Raising a lower bound a few operators at a time: 4 electrons in 6 orbitals of BeGe at 1.79 Å

BeGe, with its nuclei 1.79 Å apart along z. We keep 4 electrons in 6 localized ROHF/def2-TZVP orbitals of the triplet, and freeze the other 32. Filled in the mean field: 1 = σ(Be–Ge). Half filled: 2 = πx(Be–Ge), 3 = πy(Be–Ge). Empty: 4 = sp(Be), 5 = πy*(Be–Ge), 6 = σ*(Be–Ge).

Let a_p and b_p remove an up and a down electron from orbital p, and E_pq = a_p†a_q + b_p†b_q. Then H = Σ h_pq E_pq + ½ Σ (pq|rs) (E_pq E_rs − δ_qr E_ps) is defined by these rounded integrals, with h_pq = h_qp and (pq|rs) = (qp|rs) = (rs|pq). Any others are set to zero. That can drop small repulsion integrals, apart from their mean field, which we add to h. With that and the rounding, this H is only a model of the active space. Energies are in millihartree.
h11 = −1606, h22 = −1195, h33 = −1195, h44 = −1008, h55 = −972, h66 = −816, h14 = 125, h16 = 34, h35 = −21, h46 = −111
(11|11) = 443, (11|22) = 339, (11|33) = 339, (11|44) = 318, (11|55) = 321, (11|66) = 356, (22|22) = 320, (22|33) = 289, (22|44) = 252, (22|55) = 272, (22|66) = 305, (33|33) = 320, (33|44) = 252, (33|55) = 295, (33|66) = 305, (44|44) = 404, (44|55) = 295, (44|66) = 259, (55|55) = 309, (55|66) = 290, (66|66) = 333
(12|12) = 55, (13|13) = 55, (14|14) = 38, (15|15) = 24, (16|16) = 53, (23|23) = 16, (24|24) = 7, (25|25) = 8, (26|26) = 19, (34|34) = 7, (35|35) = 67, (36|36) = 19, (45|45) = 20, (46|46) = 7, (56|56) = 28
(11|14) = −60, (11|16) = −3, (11|35) = 23, (11|46) = −16, (22|14) = −35, (22|16) = −14, (22|35) = −9, (22|46) = −6, (33|14) = −35, (33|16) = −14, (33|35) = −13, (33|46) = −6, (44|14) = 21, (44|16) = 34, (44|35) = 58, (44|46) = −15, (55|14) = −11, (55|16) = 11, (55|35) = 18, (55|46) = −6, (66|14) = −40, (66|16) = −26, (66|35) = −12, (66|46) = −5
(12|24) = −5, (12|26) = 2, (13|15) = 18, (13|34) = −5, (13|36) = 2, (13|45) = 5, (13|56) = 35, (14|16) = 9, (14|35) = 10, (14|46) = 5, (15|36) = 18, (15|45) = 13, (15|56) = 16, (16|35) = 46, (16|46) = −6, (23|25) = −2, (34|45) = 7, (35|46) = −6, (36|45) = 6, (36|56) = 4, (45|56) = 7

E₀ is the lowest energy of this finite-basis H for 4 electrons with total spin 1. ⟨H⟩ is linear in the moments γ_pq = ⟨E_pq⟩ and Γ(pq|rs) = ⟨E_pq E_rs⟩ − δ_qr γ_ps, the spin-free one- and two-electron reduced density matrices (RDMs). As H is real, we can take the state to be real, with γ_pq = γ_qp and Γ(pq|rs) = Γ(rs|pq) = Γ(qp|sr). Minimizing ⟨H⟩ over all values of the moments that meet a chosen set of necessary conditions is a semidefinite program, and gives a lower bound (the variational 2-RDM method, or bootstrap).

Our operators are the excitations E_pq, the triplet excitations M_pq = √6 b_p†a_q, the singlet pairs S_pq = b_q a_p + b_p a_q, the triplet pairs T_pq = √6 a_q a_p, the hole pairs S† and T†, and c_p = √2 a_p and c†. The square roots only clear fractions. Averaging a state over all directions of its spin leaves γ and Γ unchanged, so we always do so, for trial states too. Then γ and Γ determine the averages of our operators' products. Normal ordering gives
⟨E_pq†E_rs⟩ = δ_pr γ_qs + Γ(qp|rs)
⟨M_pq†M_rs⟩ = 3δ_pr γ_qs − Γ(qp|rs) − 2Γ(qs|rp)
⟨S_pq†S_rs⟩ = Γ(pr|qs) + Γ(ps|qr)
⟨T_pq†T_rs⟩ = Γ(pr|qs) − Γ(ps|qr)
For holes, add 2δ_pq w_rs + 2δ_rs w_pq − δ_ps w_rq − δ_rq w_ps to each Γ(pq|rs), where w = δ − γ.

The N-representability conditions that we impose are:
- Sum rules, two for the number of electrons and one for the total spin: Σ γ_pp = 4, Σ_r Γ(pq|rr) = 3γ_pq and Σ Γ(pq|qp) = −4.
- Box bounds: 0 ≤ γ_pp ≤ 2, 0 ≤ Γ(pp|qq) ≤ 4, and any other γ is within ±1 and Γ within ±2.
- ⟨A†A⟩ ≥ 0 for each single operator A above.
- The square O†O has ⟨O†O⟩ ≥ 0 for every real combination O of the operators in a chosen basis, so that their moment matrix ⟨A†B⟩ is positive semidefinite. It has a block for each type of operator, and the constant 1 counts as type E. Complete blocks give the P (S, T), Q (S†, T†) and G (E, M) conditions.

This H is small enough to diagonalize, so we do that first. To make a trial state, we take the main kets of the exact lowest state, and optimize and round their amplitudes. This trial state, which we don't normalize, gives an upper bound. In its kets, pq creates the singlet pair a_p†b_q† + a_q†b_p†, pp creates a_p†b_p†, and a lone p creates a_p†.
ψ = 100|11 2 3⟩ − 5|16 2 5⟩ − 5|44 2 3⟩ − 4|66 2 3⟩ − 3|55 2 3⟩ − 2|14 2 5⟩ − 2|15 2 6⟩ + 2|33 2 5⟩ + 2|34 1 2⟩ − 2|46 2 3⟩
Its energy is U ≈ −3649.738, and its correlation energy, counted from its first ket, is 9.7. The orbitals hold 1.98, 1.00, 1.00, 0.01, 0.01 and 0.01 electrons, each rounded separately. By the gap we mean U minus the lower bound, and by a gain or loss a rise or fall of the lower bound. We also solve with complete blocks beforehand, and use that bound and E₀ to judge our progress and decide when to stop.

We start from 21 operators, and add 22 by a quick search that, after each solve, takes the candidate with the highest estimated gain per operator. That gives this basis:
Complete blocks: S
Block E: E14, E16, E22, E35, E44, E66
Block M: M44, M46
Block S†: S11†, S14†, S22†, S33†
Block T: all but T12, T23, T24, T25 and T26
The bound is then −3692.3.

At each step we look for single operators or small groups that would rule out the current minimizer, and shortlist them, mainly by cheap estimates that use ψ. We try each candidate by solving again, and keep the one that raises the bound most per operator. Those that we show or work through are picked afterwards: the winner, and a sample that favours large gains and violations. Choices are made before rounding, and ties or very near ties are broken arbitrarily. Gains, losses and computed bounds follow from the rounded gaps, so a very small gain or loss shows as zero. Moments, matrix entries, weights and other diagnostics are each rounded from unrounded values, so they can disagree in the last digits, or show as zero when small. Numbers are computed in floating point unless they are called proved. Proved bounds are rounded outwards, and the windows between them come from the printed numbers, as do percentages. By the minimizer we mean the optimal moments, taken near their analytic centre if they aren't unique.

The dual solution is a certificate: it writes ⟨H⟩ as the bound plus nonnegative terms, such as weighted squares. A term's slack is its value in ψ, so the slacks add up to the gap and show where the bound, or ψ, falls short. In a tight certificate, an operator's square can therefore have a large weight only if the operator nearly annihilates ψ. A certificate's split into squares isn't unique, so squares that we quote in different places can come from different splits. If a square averages to −v at the minimizer, forcing it up to zero should raise the bound by about kv²/2, where k is its stiffness. A new operator often gains more than that, since it allows other squares too. One extra solve gives the stiffness of every square: 1/k = gᵀ(∇²Φ)⁻¹g, where g is the gradient of that average with respect to the independent moments, and Φ = −μ Σ log det is the interior-point solver's barrier, summed over the blocks and scalar inequalities, at the central path's point with μ = gap/200.

Step 1. The gap is 42.6. We try 29 candidates, and show 13.
Slack in each block or other part of the certificate, leaving out any that rounds to zero: box bounds 0.1, single operators 2.0, E 5.1, M 1.0, S 22.0, S† 1.3, T 11.1.
Terms with most slack, taking at most one from each block: the square of S66 + 0.73 S35 + 0.52 S44 + 0.4 S11 + … with weight 34 has 13; the square of T56 − 0.33 T13 − 0.31 T45 − 0.16 T36 + … with weight 42 has 11; the square of E35 + 0.38 E44 + 0.37 E16 − 0.29 E22 + … with weight 49 has 4.5.
(a) The minimizer has Γ(16|35) = −0.45 (−0.08 in ψ; coefficient 92 in ⟨H⟩, counting every term with this moment), γ33 = 0.94, γ66 = 0.09, Γ(16|61) = −0.06 and Γ(35|53) = 0.00. For O = E16 + 0.4 E53,
⟨O†O⟩ = [γ66 + Γ(16|61)] + 0.16[γ33 + Γ(35|53)] + 0.8Γ(16|35) = 0.030 + 0.150 − 0.360 = −0.180, against 0.11 in ψ.
Adding E53 would give the enlarged matrix the lowest eigenvalue −0.22, whose eigenvector's square has stiffness 240, which suggests a gain of 5.8. It gains 10.4.
(b) The minimizer has Γ(16|16) = −0.37 (−0.08 in ψ; coefficient 53 in ⟨H⟩), γ11 = 1.90, γ55 = 0.09 and Γ(16|53) = 0.00. For O = E16 + 0.8 E35 + 0.4 E61,
⟨O†O⟩ = [γ66 + Γ(16|61)] + 0.64[γ55 + Γ(35|53)] + 0.16[γ11 + Γ(16|61)] + 1.6Γ(16|53) + 0.8Γ(16|16) + 0.64Γ(16|35) = 0.03 + 0.06 + 0.29 + 0.00 − 0.30 − 0.29 = −0.21, against 0.22 in ψ.
Adding E61 would give eigenvalue −0.17 and stiffness 630, so we expect 9.1. It gains 10.3.
Gains from other candidates: the constant → 0.8; E33 → 1.5; E33, E53 and E61 → 20.1; E41 → 2.9; E64 → 1.1; M11 and M35 → 5.8; M14 → 1.4; M64 → 0.9; S44† → 1.8; S66† → 3.2; T24 and T26 → 6.9.
We keep E53, which moves an electron from πy(Be–Ge) to πy*(Be–Ge).

Step 2. The gap is 32.2. We try 30 candidates, and show 12.
(a) The minimizer has Γ(16|16) = −0.34 (−0.08 in ψ; coefficient 53 in ⟨H⟩), Γ(16|35) = −0.18 (−0.08 in ψ; coefficient 92 in ⟨H⟩), γ11 = 1.91, γ33 = 0.97, γ66 = 0.060, Γ(16|53) = 0.01, Γ(16|61) = −0.013 and Γ(35|53) = 0.01. For O = E16 + 0.2 E53 + 0.2 E61,
⟨O†O⟩ = [γ66 + Γ(16|61)] + 0.04[γ33 + Γ(35|53)] + 0.04[γ11 + Γ(16|61)] + 0.4Γ(16|35) + 0.4Γ(16|16) + 0.08Γ(16|53) = 0.047 + 0.039 + 0.076 − 0.072 − 0.136 + 0.001 = −0.045, against 0.067 in ψ.
Adding E61 would give eigenvalue −0.080 and stiffness 1800, so we expect 5.8. It gains 6.6.
(b) The minimizer has Γ(66|66) = 0.060 (0.00 in ψ), Γ(46|66) = 0.030 (0.002 in ψ; coefficient −10 in ⟨H⟩), Γ(44|66) = 0.02 and Γ(46|64) = 0.01. For O = M66 + 0.5 M46,
⟨O†O⟩ = [3γ66 − 3Γ(66|66)] + 0.25[3γ66 − 2Γ(44|66) − Γ(46|64)] − 3Γ(46|66) = 0.000 + 0.033 − 0.090 = −0.057, against 0.014 in ψ.
Adding M66 would give eigenvalue −0.062 and stiffness 360, so we expect 0.7. It gains 2.3.
Gains from other candidates: E11 → 1.9; E13 and E15 → 2.3; E33 → 3.1; E55 → 0.4; M11, M16 and M35 → 5.0; M11 and M35 → 4.0; M16 → 0.9; M64 → 1.4; S35† → 1.4; S66† → 2.6.
We keep E61, which moves an electron from σ(Be–Ge) to σ*(Be–Ge). The new certificate has E61 in the square of E16 + 0.36 E35 + 0.33 E44 + 0.15 E61 + …, with weight 95, and its cross terms with E61 supply 28 of the coefficient 53 of Γ(16|16) in ⟨H⟩.

Step 3. The gap is 25.63. We try 29 candidates, and show 9.
Terms with most slack: the square of S35 + 0.73 S44 + 0.56 S66 + 0.49 S16 + … with weight 34 has 7; the square of E35 + 0.97 E16 + 0.52 E44 + 0.31 E14 + … with weight 40 has 4.2; the square of T56 − 0.86 T36 − 0.78 T45 + 0.75 T15 + … with weight 4.2 has 1.9.
(a) The minimizer has Γ(12|12) = −0.09 (0.00 in ψ; coefficient 55 in ⟨H⟩) and Γ(11|11) = 1.93 (1.98 in ψ). For A = S11†, B = S22†, C = S33† and D = S66†,
⟨A†A⟩ = 4 − 4γ11 + 2Γ(11|11) = 0.132
⟨A†B⟩ = 2Γ(12|12) = −0.181, ⟨B†B⟩ = 4 − 4γ22 + 2Γ(22|22) = 0.36
⟨A†C⟩ = 2Γ(13|13) = −0.082, ⟨B†C⟩ = 2Γ(23|23) = 0.008, ⟨C†C⟩ = 4 − 4γ33 + 2Γ(33|33) = 0.15
⟨A†D⟩ = 2Γ(16|16) = −0.41, ⟨B†D⟩ = 2Γ(26|26) = 0.02, ⟨C†D⟩ = 2Γ(36|36) = 0.01, ⟨D†D⟩ = 4 − 4γ66 + 2Γ(66|66) = 3.92
So O = A + 0.5B + 0.4C + 0.1D has ⟨O†O⟩ = −0.037, against 0.036 in ψ.
Adding S66† would give eigenvalue −0.028 and stiffness 1200, so we expect 0.47. It gains 0.93.
(b) The minimizer has Γ(14|33) = 0.28 (0.02 in ψ; coefficient −70 in ⟨H⟩), γ22 = 0.91, γ33 = 0.96, γ44 = 0.11, Γ(14|22) = −0.02, Γ(14|41) = −0.07, Γ(22|22) = 0.01, Γ(22|33) = 0.91 and Γ(33|33) = 0.00. For O = E14 − 0.7 E33 + 0.6 E22,
⟨O†O⟩ = [γ44 + Γ(14|41)] + 0.49[γ33 + Γ(33|33)] + 0.36[γ22 + Γ(22|22)] − 1.4Γ(14|33) + 1.2Γ(14|22) − 0.84Γ(22|33) = 0.04 + 0.47 + 0.33 − 0.39 − 0.02 − 0.76 = −0.33, against 0.016 in ψ.
Adding E33 would give eigenvalue −0.25 and stiffness 41, so we expect 1.3. It gains 3.17.
Gains from other candidates: the constant → 1.33; E11 → 1.72; E41 → 2.02; M11 and M35 → 4.10; M66 → 0.68; S13† and S15† → 5.33; S44† → 1.24.
We keep E33, which counts the electrons in πy(Be–Ge). To see why E33 and E22 go together, note that E33|11 2 3⟩ = E22|11 2 3⟩. So this ket of ψ is annihilated by E33 − E22. Its square averages to 0.005 in ψ, against 1.0 for E33 alone. The new certificate has E33 in the square of E35 − 0.83 E22 − 0.74 E16 + 0.71 E33 + …, with weight 13, and its cross terms with E33 supply −14 of the coefficient −28 of Γ(16|33) in ⟨H⟩.

Step 4. The gap is 22.46. We try 29 candidates, and show 9.
(a) The minimizer has Γ(13|51) = −0.38 (0.00 in ψ; coefficient 36 in ⟨H⟩), γ11 = 1.94, γ55 = 0.04, Γ(11|11) = 1.94, Γ(11|35) = 0.17, Γ(33|55) = 0.01 and Γ(35|53) = 0.00. For O = M11 − 0.9 M35,
⟨O†O⟩ = [3γ11 − 3Γ(11|11)] + 0.81[3γ55 − 2Γ(33|55) − Γ(35|53)] + 1.8[Γ(11|35) + 2Γ(13|51)] = 0.00 + 0.08 − 1.06 = −0.98, against 0.03 in ψ.
Adding M11 and M35 would give eigenvalue −0.53 and stiffness 40, so we expect 5.6. They gain 4.51, and separately they gain 0.02 and 0.00.
(b) The minimizer has Γ(23|52) = −0.13 (0.00 in ψ; coefficient −4 in ⟨H⟩), Γ(22|35) = 0.13 (0.00 in ψ; coefficient −18 in ⟨H⟩), Γ(22|33) = 0.91, Γ(22|55) = 0, Γ(23|32) = −0.91 and Γ(25|52) = 0. For O = T25 − 0.1 T23,
⟨O†O⟩ = [Γ(22|55) − Γ(25|52)] + 0.01[Γ(22|33) − Γ(23|32)] − 0.2[Γ(22|35) − Γ(23|52)] = 0.000 + 0.018 − 0.052 = −0.034, against 0.032 in ψ.
Adding T23 and T25 would give eigenvalue −0.039 and stiffness 790, so we expect 0.60. They gain 0.93, though neither helps alone.
Gains from other candidates: E13 and E15 → 3.93; E41 → 2.00; E46 → 1.95; E64 → 1.43; M11, M16 and M35 → 5.45; S16† → 1.25; S35† → 1.16.
We keep M11 and M35. Since M35 takes an electron from the nearly empty πy*(Be–Ge), it nearly annihilates ψ, and its square averages to only 0.016 there. The new certificate has M35 in the square of M11 − 0.61 M35 − 0.25 M44 + 0.2 M46, with weight 11, and its cross terms with M35 supply 28 of the coefficient 36 of Γ(13|51) in ⟨H⟩.

Step 5. The gap is 17.95. We try 27 candidates, and show 10.
(a) The minimizer has Γ(22|46) = 0.11 (0.01 in ψ; coefficient −12 in ⟨H⟩) and γ46 = 0.06 (0.01 in ψ; coefficient −222 in ⟨H⟩). For A = E46, B = E22, C = E33 and D = E44,
⟨A†A⟩ = γ66 + Γ(46|64) = 0.043
⟨A†B⟩ = Γ(22|46) = 0.105, ⟨B†B⟩ = γ22 + Γ(22|22) = 0.92
⟨A†C⟩ = Γ(33|46) = 0.010, ⟨B†C⟩ = Γ(22|33) = 0.91, ⟨C†C⟩ = γ33 + Γ(33|33) = 0.99
⟨A†D⟩ = γ46 + Γ(44|46) = 0.081, ⟨B†D⟩ = Γ(22|44) = 0.05, ⟨C†D⟩ = Γ(33|44) = 0.10, ⟨D†D⟩ = γ44 + Γ(44|44) = 0.15
So O = A − 0.6B + 0.6C − 0.5D has ⟨O†O⟩ = −0.11, against 0.005 in ψ.
Adding E46 would give eigenvalue −0.069 and stiffness 180, so we expect 0.43. It gains 3.03.
(b) The minimizer has Γ(11|16) = −0.190 (0.00 in ψ; coefficient −6 in ⟨H⟩), γ11 = 1.934, γ16 = −0.062, γ66 = 0.03, Γ(11|11) = 1.93, Γ(11|66) = 0.04 and Γ(16|61) = 0.02. For O = S16† + 0.9 S11†,
⟨O†O⟩ = [2 − γ11 − γ66 + Γ(11|66) + Γ(16|61)] + 0.81[4 − 4γ11 + 2Γ(11|11)] + 1.8[2Γ(11|16) − 2γ16] = 0.10 + 0.10 − 0.46 = −0.26, against 0.037 in ψ.
Adding S16† would give eigenvalue −0.19 and stiffness 31, so we expect 0.56. It gains 1.04.
Gains from other candidates: E41 → 2.23; E64 → 1.83; M16 → 0.94; M41 → 0.42; S35† → 0.77; S44† → 1.19; S66† → 1.03; T24 and T26 → 3.59.
We keep E46, which moves an electron from σ*(Be–Ge) to sp(Be). Since E46 takes an electron from the nearly empty σ*(Be–Ge), it nearly annihilates ψ, and its square averages to only 0.0085 there. The new certificate has E46 in the square of E46 − 0.62 E16 − 0.55 E44 + 0.46 E35 + …, with weight 58, and its cross terms with E46 supply −64 of the coefficient −222 of γ46 in ⟨H⟩.

Step 6. The gap is 14.92. We try 28 candidates, and show 7.
Terms with most slack: the square of S35 + 0.78 S44 + 0.47 S55 + 0.44 S66 + … with weight 42 has 5.3; the square of E16 + 0.34 E44 + 0.3 E35 + 0.26 E14 + … with weight 104 has 2.6.
The off-diagonal moments that lower the minimizer's energy most, relative to ψ, are γ46 = 0.05 (0.01 in ψ; coefficient −222 in ⟨H⟩), Γ(11|14) = 0.08 (0.02 in ψ; coefficient −120 in ⟨H⟩), Γ(14|14) = −0.26 (−0.10 in ψ; coefficient 38 in ⟨H⟩) and Γ(16|35) = −0.14 (−0.08 in ψ; coefficient 92 in ⟨H⟩).
add | lowest eigenvector of the enlarged matrix | eigenvalue −v | eigenvector's square in ψ | k | kv²/2 | gain
E41 | 0.8 E14 + 0.4 E16 + 0.3 E35 + 0.2 E41 + … | −0.044 | 0.041 | 1500 | 1.5 | 1.74
M14 | 0.7 M11 + 0.5 M14 − 0.4 M35 − 0.3 M44 + … | −0.032 | 0.013 | 370 | 0.19 | 0.35
M66 | 0.6 M11 + 0.6 M66 + 0.5 M46 − 0.2 M35 + … | −0.024 | 0.0041 | 640 | 0.18 | 0.55
S16† | 0.8 S14† + 0.5 S33† + 0.4 S16† + 0.1 S22† + … | −0.0055 | 0.011 | 350 | 0.01 | 0.02
S35† | 0.8 S11† + 0.4 S33† + 0.3 S22† + 0.2 S35† + … | −0.064 | 0.064 | 260 | 0.53 | 1.34
S35†, S44† | 0.9 S11† + 0.4 S33† + 0.3 S22† + 0.2 S35† + … | −0.11 | 0.072 | 240 | 1.5 | 2.39
S44† | 0.8 S11† + 0.4 S33† + 0.3 S22† + 0.1 S44† + … | −0.040 | 0.032 | 940 | 0.75 | 1.04
We keep E41, which moves an electron from σ(Be–Ge) to sp(Be).

Step 7. The gap is 13.18. We try 27 candidates, and show 9.
Slack by part: box bounds 0.1, single operators 1.9, E 2.7, M 0.3, S 6.9, S† 0.9, T 0.4.
(a) The minimizer has γ11 = 1.939 (1.98 in ψ), Γ(16|61) = 0.014 (0.003 in ψ; coefficient 53 in ⟨H⟩), Γ(11|66) = 0.026 (0.004 in ψ), γ66 = 0.025, Γ(11|11) = 1.930 and Γ(66|66) = 0.014. For O = M11 + 0.9 M66,
⟨O†O⟩ = [3γ11 − 3Γ(11|11)] + 0.81[3γ66 − 3Γ(66|66)] − 1.8[Γ(11|66) + 2Γ(16|61)] = 0.027 + 0.027 − 0.097 = −0.043, against 0.011 in ψ.
Adding M66 would give eigenvalue −0.036 and stiffness 620, so we expect 0.40. It gains 0.67.
(b) The minimizer has Γ(13|15) = −0.14 (−0.02 in ψ; coefficient 36 in ⟨H⟩) and Γ(13|13) = −0.034 (0.000 in ψ; coefficient 55 in ⟨H⟩). For A = S11†, B = S33† and C = S35†,
⟨A†A⟩ = 4 − 4γ11 + 2Γ(11|11) = 0.105
⟨A†B⟩ = 2Γ(13|13) = −0.067, ⟨B†B⟩ = 4 − 4γ33 + 2Γ(33|33) = 0.07
⟨A†C⟩ = 2Γ(13|15) = −0.29, ⟨B†C⟩ = −2γ35 + 2Γ(33|35) = −0.05, ⟨C†C⟩ = 2 − γ33 − γ55 + Γ(33|55) + Γ(35|53) = 1.01
So O = A + 0.8B + 0.3C has ⟨O†O⟩ = −0.065, against 0.10 in ψ.
Adding S35† would give eigenvalue −0.053 and stiffness 270, so we expect 0.38. It gains 1.07.
(c) The minimizer has Γ(11|16) = −0.05 (0.00 in ψ; coefficient −6 in ⟨H⟩) and Γ(13|13) = −0.034 (0.000 in ψ; coefficient 55 in ⟨H⟩). For A = S11†, B = S16† and C = S33†,
⟨A†A⟩ = 4 − 4γ11 + 2Γ(11|11) = 0.11
⟨A†B⟩ = −2γ16 + 2Γ(11|16) = −0.079, ⟨B†B⟩ = 2 − γ11 − γ66 + Γ(11|66) + Γ(16|61) = 0.08
⟨A†C⟩ = 2Γ(13|13) = −0.067, ⟨B†C⟩ = 2Γ(13|63) = −0.041, ⟨C†C⟩ = 4 − 4γ33 + 2Γ(33|33) = 0.07
So O = A + B + C has ⟨O†O⟩ = −0.11, against 0.054 in ψ.
Adding S16† would give eigenvalue −0.055 and stiffness 67, so we expect 0.10. It gains 0.20.
Gains from other candidates: the constant → 0.52; E11 → 0.73; E64 → 0.44; M16 → 0.13; S66† → 0.63; T24 and T26 → 1.07.
We keep S35†, which puts a singlet pair into πy(Be–Ge) and πy*(Be–Ge). The new certificate has S35† in the square of S11† − 0.57 S14† + 0.44 S22† + 0.13 S35† + …, with weight 30, and its cross terms with S35† supply 15 of the coefficient 36 of Γ(13|15) in ⟨H⟩.

Step 8. The gap is 12.11. We try 24 candidates, and show 13.
(a) The minimizer has Γ(24|62) = −0.037 (0.00 in ψ; coefficient 0 in ⟨H⟩), Γ(22|46) = 0.035 (0.005 in ψ; coefficient −12 in ⟨H⟩), Γ(22|44) = 0.05, Γ(22|66) = 0.000, Γ(24|42) = −0.04 and Γ(26|62) = 0.000. For O = T26 − 0.5 T24,
⟨O†O⟩ = [Γ(22|66) − Γ(26|62)] + 0.25[Γ(22|44) − Γ(24|42)] − [Γ(22|46) − Γ(24|62)] = 0.000 + 0.023 − 0.072 = −0.049, against 0.0062 in ψ.
Adding T24 and T26 would give eigenvalue −0.039 and stiffness 530, so we expect 0.40. They gain 1.18, though neither helps alone.
(b) The minimizer has γ11 = 1.941 (1.98 in ψ), Γ(16|61) = 0.016 (0.003 in ψ; coefficient 53 in ⟨H⟩), Γ(11|66) = 0.025 (0.004 in ψ), γ66 = 0.024, Γ(11|11) = 1.933 and Γ(66|66) = 0.015. For O = M11 + M66,
⟨O†O⟩ = [3γ11 − 3Γ(11|11)] + [3γ66 − 3Γ(66|66)] − 2[Γ(11|66) + 2Γ(16|61)] = 0.024 + 0.027 − 0.114 = −0.063, against 0.012 in ψ.
Adding M66 would give eigenvalue −0.042 and stiffness 620, so we expect 0.55. It gains 0.86.
(c) The minimizer has Γ(11|16) = −0.074 (0.00 in ψ; coefficient −6 in ⟨H⟩) and γ16 = −0.015. For O = M11 − M16,
⟨O†O⟩ = [3γ11 − 3Γ(11|11)] + [3γ66 − 2Γ(11|66) − Γ(16|61)] − 2[3γ16 − 3Γ(11|16)] = 0.02 + 0.01 − 0.35 = −0.32, against 0.031 in ψ.
Adding M16 would give eigenvalue −0.16 and stiffness 19, so we expect 0.24. It gains 0.36.
Gains from other candidates: the constant → 0.83; E11 → 0.99; E13 and E36 → 0.34; E64 → 0.59; M41 → 0.21; M55 → 0.08; M64 → 0.26; S16† → 0.52; S46† → 0.30; S66† → 0.71.
We keep E11, which counts the electrons in σ(Be–Ge). Note that E22|11 2 3⟩ = 0.5 E11|11 2 3⟩. So this ket of ψ is annihilated by E22 − 0.5 E11. Its square averages to 0.007 in ψ, against 1.0 for E22 alone. The new certificate has E11 in the square of E35 + E46 + 0.69 E16 − 0.46 E22 + 0.27 E11 + …, with weight 21.

Step 9. The gap is 11.12. We try 24 candidates, and show 13.
(a) The minimizer has Γ(24|62) = −0.035 (−0.002 in ψ; coefficient 0 in ⟨H⟩), Γ(22|46) = 0.032 (0.005 in ψ; coefficient −12 in ⟨H⟩), Γ(22|44) = 0.05, Γ(22|66) = 0.000, Γ(24|42) = −0.03 and Γ(26|62) = 0.000. For O = T26 − 0.6 T24,
⟨O†O⟩ = [Γ(22|66) − Γ(26|62)] + 0.36[Γ(22|44) − Γ(24|42)] − 1.2[Γ(22|46) − Γ(24|62)] = 0.000 + 0.029 − 0.080 = −0.051, against 0.0059 in ψ.
Adding T24 and T26 would give eigenvalue −0.039 and stiffness 790, so we expect 0.60. They gain 1.27, though neither helps alone.
(b) The minimizer has γ11 = 1.951 (1.982 in ψ), Γ(16|61) = 0.013 (0.003 in ψ; coefficient 53 in ⟨H⟩), Γ(11|66) = 0.022 (0.004 in ψ), γ66 = 0.023, Γ(11|11) = 1.942 and Γ(66|66) = 0.014. For O = M11 + M66,
⟨O†O⟩ = [3γ11 − 3Γ(11|11)] + [3γ66 − 3Γ(66|66)] − 2[Γ(11|66) + 2Γ(16|61)] = 0.027 + 0.027 − 0.096 = −0.042, against 0.012 in ψ.
Adding M66 would give eigenvalue −0.034 and stiffness 740, so we expect 0.43. It gains 0.69.
(c) The minimizer has Γ(12|12) = −0.04 (0.00 in ψ; coefficient 55 in ⟨H⟩) and Γ(11|11) = 1.94 (1.98 in ψ). For A = S11†, B = S22†, C = S35† and D = S44†,
⟨A†A⟩ = 4 − 4γ11 + 2Γ(11|11) = 0.078
⟨A†B⟩ = 2Γ(12|12) = −0.072, ⟨B†B⟩ = 4 − 4γ22 + 2Γ(22|22) = 0.136
⟨A†C⟩ = 2Γ(13|15) = −0.150, ⟨B†C⟩ = 2Γ(23|25) = 0.01, ⟨C†C⟩ = 2 − γ33 − γ55 + Γ(33|55) + Γ(35|53) = 1.00
⟨A†D⟩ = 2Γ(14|14) = −0.399, ⟨B†D⟩ = 2Γ(24|24) = 0.01, ⟨C†D⟩ = 2Γ(34|54) = 0.02, ⟨D†D⟩ = 4 − 4γ44 + 2Γ(44|44) = 3.86
So O = A + 0.5B + 0.1C + 0.1D has ⟨O†O⟩ = −0.019, against 0.027 in ψ.
Adding S44† would give eigenvalue −0.023 and stiffness 2000, so we expect 0.53. It gains 0.72.
Gains from other candidates: E55 → 0.21; E64 → 0.33; M55 → 0.30; M64 → 0.25; S44†, S46† and S66† → 1.79; S44†, S55† and S66† → 2.05; S44† and S66† → 1.44; S46† → 0.28; S55† → 0.39; S66† → 0.64.
We keep S44†, which puts a singlet pair into sp(Be). Note that S11†|44 2 3⟩ = S44†|11 2 3⟩. These kets have amplitudes −5 and 100 in ψ, so they cancel in S11† + 0.05 S44†. Its square averages to 0.015 in ψ, against 0.025 for S11† alone. The new certificate has S44† in the square of S11† + 0.4 S22† + 0.39 S33† + 0.07 S44† + …, with weight 33, and its cross terms with S44† supply 9.5 of the coefficient 38 of Γ(14|14) in ⟨H⟩.

Step 10. The gap is 10.40. We try 23 candidates, and show 9.
Off the diagonal, the energy is lowered most by Γ(11|14) = 0.07 (0.02 in ψ; coefficient −120 in ⟨H⟩), Γ(16|35) = −0.14 (−0.08 in ψ; coefficient 92 in ⟨H⟩), γ46 = 0.028 (0.005 in ψ; coefficient −222 in ⟨H⟩) and Γ(16|16) = −0.16 (−0.08 in ψ; coefficient 53 in ⟨H⟩).
add | eigenvector | −v | in ψ | k | kv²/2 | gain
E64 | 0.6 E64 − 0.5 E66 − 0.5 E22 + 0.3 E35 + … | −0.011 | 0.0036 | 780 | 0.05 | 0.49
M41 | 0.8 M11 + 0.4 M46 − 0.4 M35 + 0.04 M41 + … | −0.0078 | 0.016 | 3100 | 0.09 | 0.17
M66 | 0.7 M11 + 0.6 M66 − 0.2 M35 + 0.2 M46 + … | −0.034 | 0.0050 | 730 | 0.42 | 0.76
S46† | 0.9 S11† + 0.3 S22† + 0.3 S33† + 0.07 S46† + … | −0.0091 | 0.023 | 4300 | 0.18 | 0.32
S46†, S55† | 0.9 S11† + 0.3 S22† + 0.2 S33† − 0.1 S14† + … | −0.025 | 0.026 | 1600 | 0.50 | 0.85
S46†, S66† | 0.9 S11† + 0.3 S22† + 0.2 S33† + 0.1 S35† + … | −0.029 | 0.024 | 1800 | 0.76 | 1.07
S55†, S66† | 0.9 S11† + 0.3 S22† + 0.2 S33† + 0.1 S35† + … | −0.035 | 0.026 | 1500 | 0.92 | 1.33
S66† | 0.9 S11† + 0.3 S22† + 0.2 S33† + 0.07 S66† + … | −0.019 | 0.023 | 3800 | 0.69 | 0.72
T24, T26 | 0.9 T26 − 0.5 T24 | −0.039 | 0.0044 | 790 | 0.60 | 1.33
We keep M66, which flips the spin in σ*(Be–Ge).

Step 11. The gap is 9.64. We try 21 candidates, and show 12.
Slack by part: box bounds 0.1, single operators 1.6, E 1.8, M 0.3, S 4.4, S† 1.0, T 0.4.
(a) The minimizer has Γ(24|62) = −0.037 (−0.002 in ψ; coefficient 0 in ⟨H⟩), Γ(22|46) = 0.032 (0.005 in ψ; coefficient −12 in ⟨H⟩), Γ(22|44) = 0.04, Γ(22|66) = 0.001, Γ(24|42) = −0.03 and Γ(26|62) = 0.001. For O = T26 − 0.6 T24,
⟨O†O⟩ = [Γ(22|66) − Γ(26|62)] + 0.36[Γ(22|44) − Γ(24|42)] − 1.2[Γ(22|46) − Γ(24|62)] = 0.000 + 0.025 − 0.083 = −0.058, against 0.0059 in ψ.
Adding T24 and T26 would give eigenvalue −0.043 and stiffness 700, so we expect 0.65. They gain 1.15, though neither helps alone.
(b) The minimizer has Γ(56|65) = 0.015 (0.001 in ψ; coefficient 28 in ⟨H⟩), Γ(55|55) = 0.012 (0.002 in ψ), Γ(55|66) = 0.017 (0.004 in ψ), γ55 = 0.016, γ66 = 0.022 and Γ(66|66) = 0.010. For O = M55 + 0.8 M66,
⟨O†O⟩ = [3γ55 − 3Γ(55|55)] + 0.64[3γ66 − 3Γ(66|66)] − 1.6[Γ(55|66) + 2Γ(56|65)] = 0.012 + 0.023 − 0.075 = −0.040, against 0.014 in ψ.
Adding M55 would give eigenvalue −0.036 and stiffness 520, so we expect 0.34. It gains 0.93.
Gains from other candidates: E55 → 0.14; E64 → 0.50; M16 → 0.19; M41 → 0.15; S16† → 0.03; S46† → 0.26; S46† and S66† → 0.87; S55† → 0.68; S55† and S66† → 1.42; S66† → 0.58.
We keep M55, which flips the spin in πy*(Be–Ge).

Step 12. The gap is 8.71. We try 21 candidates, and show 7.
add | eigenvector | −v | in ψ | k | kv²/2 | gain
E64 | 0.6 E66 − 0.5 E64 − 0.4 E35 + 0.4 E22 + … | −0.0073 | 0.0058 | 3000 | 0.08 | 0.18
M16 | 0.7 M11 + 0.5 M16 + 0.4 M66 − 0.4 M35 + … | −0.011 | 0.0086 | 610 | 0.04 | 0.12
M64 | 0.8 M66 − 0.4 M64 + 0.3 M55 + 0.3 M11 + … | −0.026 | 0.0024 | 1100 | 0.37 | 0.87
S46†, S55†, S66† | 0.9 S11† + 0.3 S22† + 0.2 S33† − 0.1 S14† + … | −0.034 | 0.016 | 1800 | 1.0 | 1.49
S55† | 0.9 S11† + 0.3 S22† + 0.2 S33† + 0.06 S55† + … | −0.012 | 0.020 | 3600 | 0.26 | 0.46
S66† | 0.9 S11† + 0.3 S22† + 0.2 S33† + 0.06 S66† + … | −0.014 | 0.017 | 6100 | 0.60 | 0.64
T24, T26 | 0.8 T26 − 0.6 T24 | −0.053 | 0.0039 | 640 | 0.90 | 0.99
We keep M64, which moves an electron from sp(Be) to σ*(Be–Ge) and flips its spin.

Step 13. The gap is 7.84. We try 20 candidates, and show 7.
add | eigenvector | −v | in ψ | k | kv²/2 | gain
E55 | 0.6 E33 + 0.4 E55 − 0.4 E66 + 0.3 E14 + … | −0.0046 | 0.0028 | 1100 | 0.01 | 0.11
M14 | 0.7 M11 + 0.4 M14 + 0.4 M66 − 0.3 M35 + … | −0.0080 | 0.0080 | 1200 | 0.04 | 0.19
S46†, S55† | 0.9 S11† + 0.3 S22† + 0.2 S33† − 0.2 S14† + … | −0.020 | 0.019 | 2500 | 0.50 | 0.77
S46†, S55†, S66† | 0.9 S11† + 0.2 S22† + 0.1 S33† − 0.1 S14† + … | −0.033 | 0.015 | 1800 | 1.0 | 1.37
S55†, S66† | 0.9 S11† + 0.3 S22† + 0.2 S33† − 0.2 S14† + … | −0.024 | 0.016 | 2500 | 0.72 | 1.03
S66† | 0.9 S11† + 0.3 S22† + 0.2 S33† + 0.06 S66† + … | −0.012 | 0.016 | 8700 | 0.63 | 0.54
T24, T26 | 0.7 T26 − 0.7 T24 | −0.032 | 0.0035 | 510 | 0.26 | 0.41
We keep S66†, which puts a singlet pair into σ*(Be–Ge). The new certificate has S66† in the square of S11† − 0.34 S14† + 0.3 S22† + 0.05 S66† + …, with weight 44, and its cross terms with S66† supply 9.4 of the coefficient 53 of Γ(16|16) in ⟨H⟩.

Step 14. The gap is 7.30. We try 18 candidates, and show 8.
Off the diagonal, the energy is lowered most by Γ(11|14) = 0.06 (0.02 in ψ; coefficient −120 in ⟨H⟩), Γ(16|35) = −0.12 (−0.08 in ψ; coefficient 92 in ⟨H⟩) and γ46 = 0.020 (0.005 in ψ; coefficient −222 in ⟨H⟩).
add | eigenvector | −v | in ψ | k | kv²/2 | gain
E12, E42 | E12 − 0.1 E42 | −0.013 | 0.020 | 1200 | 0.10 | 0.32
E12, E42, E62 | E12 − 0.1 E42 + 0.05 E62 | −0.016 | 0.022 | 1200 | 0.15 | 0.39
E55 | 0.5 E33 + 0.5 E55 − 0.4 E66 + 0.3 E14 + … | −0.0044 | 0.0030 | 1100 | 0.01 | 0.10
E64 | 0.6 E66 + 0.4 E22 − 0.4 E35 − 0.4 E64 + … | −0.0027 | 0.0055 | 2900 | 0.01 | 0.10
M14 | 0.8 M11 + 0.4 M66 + 0.4 M14 − 0.3 M35 + … | −0.0076 | 0.0078 | 1400 | 0.04 | 0.20
S46†, S55† | 0.9 S11† + 0.2 S22† + 0.2 S33† − 0.1 S14† + … | −0.020 | 0.013 | 2400 | 0.48 | 0.83
S55† | 0.9 S11† + 0.2 S22† − 0.2 S14† + 0.06 S55† + … | −0.012 | 0.014 | 3500 | 0.25 | 0.49
T24, T26 | 0.7 T26 − 0.7 T24 | −0.034 | 0.0035 | 530 | 0.31 | 0.47
We keep S55†, which puts a singlet pair into πy*(Be–Ge). The new certificate has S55† in the square of S11† − 0.32 S14† + 0.28 S22† + 0.04 S55† + …, with weight 49, and its cross terms with S55† supply 8.0 of the coefficient 24 of Γ(15|15) in ⟨H⟩.

In tables, O combines the new operators, and perhaps some already in the basis, so that its square has a negative average at the minimizer.

Steps 15 to 19, showing only what we keep:
step | gap | add | O | ⟨O†O⟩ | in ψ | gain
15 | 6.81 | S46† | (no short one found with round coefficients and a sizeable violation) | – | – | 0.34
16 | 6.47 | T24, T26 | T24 − T26 | −0.073 | 0.0069 | 0.48
17 | 5.99 | M14 | M11 + 0.4 M14 − 0.3 M55 | −0.0067 | 0.016 | 0.21
18 | 5.78 | E13, E43, E45 | E13 + 0.3 E45 − 0.1 E43 | −0.014 | 0.012 | 0.55
19 | 5.23 | E12, E42 | E12 − 0.1 E42 | −0.011 | 0.017 | 0.28

With 24 operators added, the bound is −3654.69 and the gap is 4.95. We stop here to keep the program small.

Gains from completing one block: E → 1.13; M → 1.44; S† → 0.06; T → 0.01; T† → 0.00.
Completing every block, which gives all of P, Q and G, would leave a gap of 2.940. Adding the T1 and T2 conditions as well, ⟨O†O + OO†⟩ ≥ 0 for every cubic O, would leave 0.600.

To see which of the first 18 choices still matter, we take each out of the final basis in turn:
operators | gain when added | loss if removed now
E53 | 10.4 | 4.58
E61 | 6.6 | 2.26
E33 | 3.17 | 1.01
M11, M35 | 4.51 | 5.38
E46 | 3.03 | 0.01
E41 | 1.74 | 1.04
S35† | 1.07 | 2.09
E11 | 0.99 | 1.26
S44† | 0.72 | 1.14
M66 | 0.76 | 1.02
M55 | 0.93 | 0.67
M64 | 0.87 | 0.14
S66† | 0.54 | 0.73
S55† | 0.49 | 0.68
S46† | 0.34 | 0.25
T24, T26 | 0.48 | 0.36
M14 | 0.21 | 0.25
E13, E43, E45 | 0.55 | 0.54

A cheaper search takes the candidate with the highest score per operator at each step, without trying the others. Let −v be the lowest eigenvalue that the candidate's block would have at the minimizer, and s the average in ψ of that eigenvector's square. To offset the factors √6, we divide the violations in blocks M, T and T† by 3 before comparing them. From the same start, each score picks up to 13 operators, and stops sooner if it finds no candidate that fits. These are its picks, and the gap after each:
By the violation v: E33 → 41.1; E53 → 29.05; S16† → 27.65; S13† and S15† → 23.69; E61 → 16.73; S35† → 15.45; S44† → 14.00; E46 → 12.89; E41 → 11.24; E11 → 10.91; S66† → 10.25; S55† → 9.74.
By the relative violation v/(v + s): the constant → 41.8; S16† → 37.0; E33 → 34.7; E46 → 32.1; E11 → 30.4; S44† → 29.09; M66 → 29.03; M64 → 28.00; E53 → 20.29; M11 → 19.12; M35 → 15.22; M55 → 14.40; E61 → 10.77.
By their product v²/(v + s): E33 → 41.1; E46 → 34.9; S13† and S15† → 30.2; E53 → 21.23; S35†, S44† and S66† → 16.27; S16† → 15.68; E41 and E61 → 10.53; E11 → 10.25; E64 → 9.59.
The search above left 7.84 after 13 operators.

The sum-of-squares certificate for the conditions that we chose, rounded to rational numbers and verified in exact arithmetic, proves E₀ ≥ −3654.69. These are some of its main squares:
weight | operator | slack
221 | E16 + 0.13 E44 + 0.11 E53 + 0.07 E35 + … | 0.39
129 | S56 + 0.14 S15 + 0.14 S13 − 0.08 S45 + … | 0.62
84 | S66 − 0.12 S46 + 0.08 S55 − 0.07 S44 + … | 0.05
64 | S11† + 0.21 S22† + 0.2 S33† − 0.11 S14† + … | 0.42
62 | E14 + 0.51 E35 + 0.3 E44 − 0.19 E33 + … | 0.38
56 | S44 − 0.31 S46 + 0.23 S14 + 0.08 S55 + … | 0.05
Note that E16|16 2 5⟩ = 2 E53|11 2 3⟩ and E16|15 2 6⟩ = −E53|11 2 3⟩. In ψ, |16 2 5⟩, |15 2 6⟩ and |11 2 3⟩ have amplitudes −5, −2 and 100, so they cancel in E16 + 0.08 E53. Its square averages to 0.0040 in ψ, against 0.010 for E16 alone.

With the trial state, we have proved −3654.69 ≤ E₀ ≤ −3649.73, a window of 4.96, or 51% of ψ's correlation energy. Our earlier diagonalization gave E₀ ≈ −3650.14, so the lower bound is off by 4.55 and the upper by 0.41.